Free energy of a mixed-spin Heisenberg cluster on a wheel of 7 spokes

Quantum spins a of size 3/2 and b, c, d, e, f, g, h of size 1/2 have H = ΣJ S·S′ = a·b + a·c + a·d + a·e + a·f + a·g + a·h + b·c + b·h + c·d + d·e + e·f + f·g + g·h. With ħ and Boltzmann's constant 1, bound F = −T ln Z at T = 2.

Bounds are rounded outwards (lower ones down, upper ones up), and the gaps between them come from the printed numbers.

There are 4 × 2⁷ = 512 states. With X = S(S + 1) = 15/4 and 3/4, the means mₙ of Hⁿ over them are m₁ = 0, m₂ = ΣJ²XX′/3 = (7×(3/4)×(15/4) + 7×(3/4)²)/3 = 63/8 and, with seven triangles, abc, abh, acd, ade, aef, afg and agh, m₃ = (2/3)ΣΠ(JX) − ΣJ³XX′/6 = (2/3)(7×135/64) − (189/8)/6 = 189/32. Exact integer traces give the next ones as 5061/32, 42945/128, 149541/32, 543879/32.

Adding angular momenta, b·(a + h) ≥ −3/2, c·(a + b + d) ≥ −7/4, (a·d + a·e + d·e) ≥ −9/4, f·(a + e + g) ≥ −7/4 and (a·g + a·h + g·h) ≥ −9/4, so H ≥ −19/2. Parallel spins give the ceiling 7.

Z/512 is the mean over the spectrum of φ(x) = exp(−(1/2)x), whose derivatives alternate in sign. A Gauss, Radau or Lobatto rule replaces the spectrum by a few weighted nodes with the same first K moments. It fixes none, one or both of those two ends as nodes, and the others are the roots of an orthogonal polynomial. By Hermite's remainder it overestimates Z if it has a node at −19/2, and otherwise underestimates it.
K = 2: Radau gives (63/785) φ(−19/2) + (722/785) φ(63/76) ≈ 9.276 + 0.608, so F ≥ −17.059.
   Radau gives (56/65) φ(−9/8) + (9/65) φ(7) ≈ 1.5120 + 0.0042, so F ≤ −13.309.
K = 3: Lobatto gives (123/3817) φ(−19/2) + 0.8698 φ(−117/268) + 0.09798 φ(7) ≈ 3.7246 + 1.0820 + 0.0030, so F ≥ −15.618.
   Gauss, from the roots of 8x² − 6x − 63, gives 0.56623 φ((3 − 3√57)/8) + 0.4338 φ((3 + 3√57)/8) ≈ 1.934 + 0.087, so F ≤ −13.883.
K = 4: Radau, from the roots of 34368x² − 68260x − 235431, gives 0.01002 φ(−19/2) + 0.65359 φ(−1.8063) + 0.3364 φ(3.792) ≈ 1.158 + 1.613 + 0.051, so F ≥ −14.552.
   Radau, from the roots of 1968x² + 2996x − 10467, gives 0.3949 φ(−3.190) + 0.55801 φ(1.6674) + 0.04705 φ(7) ≈ 1.9462 + 0.2424 + 0.0014, so F ≤ −14.044.
K = 5: Lobatto, from the roots of 277366x² + 151101x − 1593573, gives 0.003599 φ(−19/2) + 0.4743 φ(−2.685) + 0.4829 φ(2.140) + 0.03918 φ(7) ≈ 0.416 + 1.816 + 0.166 + 0.001, so F ≥ −14.227.
   Gauss, from the roots of x³ − 1.8578x² − 18.690x + 8.7238, gives 0.272805 φ(−3.7487) + 0.579566 φ(0.45143) + 0.147629 φ(5.1551) ≈ 1.778 + 0.462 + 0.011, so F ≤ −14.099.
K = 6: Radau, from the roots of x³ − 3.1905x² − 16.043x + 17.853, gives 0.001401 φ(−19/2) + 0.3458 φ(−3.303) + 0.5390 φ(0.9804) + 0.1138 φ(5.513) ≈ 0.162 + 1.803 + 0.330 + 0.007, so F ≥ −14.145.
   Radau, from the roots of x³ + 1.59254x² − 13.4374x − 9.62710, gives 0.1797 φ(−4.231) + 0.51590 φ(−0.68476) + 0.2766 φ(3.323) + 0.02779 φ(7) ≈ 1.4904 + 0.7265 + 0.0525 + 0.0008, so F ≤ −14.116.

Twenty traces took 0.1 s. Gaps are relative to −T ln 512 − F, which is 1.64 at the last row's midpoint.
K | F ≥ | F ≤ | gap
6 | −14.145 | −14.116 | 1.8%
7 | −14.1237 | −14.1193 | 0.27%
8 | −14.12108 | −14.12019 | 0.054%
9 | −14.120357 | −14.120268 | 0.0054%
10 | −14.120305 | −14.120289 | 0.00098%
11 | −14.1202923 | −14.1202909 | 8.5×10⁻⁵%
For the lower bound at K = 6, the bond-by-bond floor −14 gives −14.188, and the floor −5.56 from a certified diagonalization gives −14.126.

The susceptibility has χT = tr M²e^(−H/T)/Z, with M = ΣSᶻ. The same rules bound that trace, on the spectrum weighted by M², and it is divided by the opposite bound on Z. The mean of M² over all states is ΣX/3 = 3, that of M²H is (2/9)ΣJXX′ = 21/4, and higher powers of H give 259/8, 8589/64, 56119/64, 1234499/256. With K = 12:
T | F ≥ | F ≤ | χT ≥ | χT ≤
8 | −50.382 | −50.381 | 2.413 | 2.414
4 | −25.863 | −25.862 | 1.961 | 1.962
2 | −14.121 | −14.120 | 1.383 | 1.384
1 | −8.896 | −8.894 | 0.919 | 0.920
1/2 | −6.91 | −6.79 | 0.57 | 1.00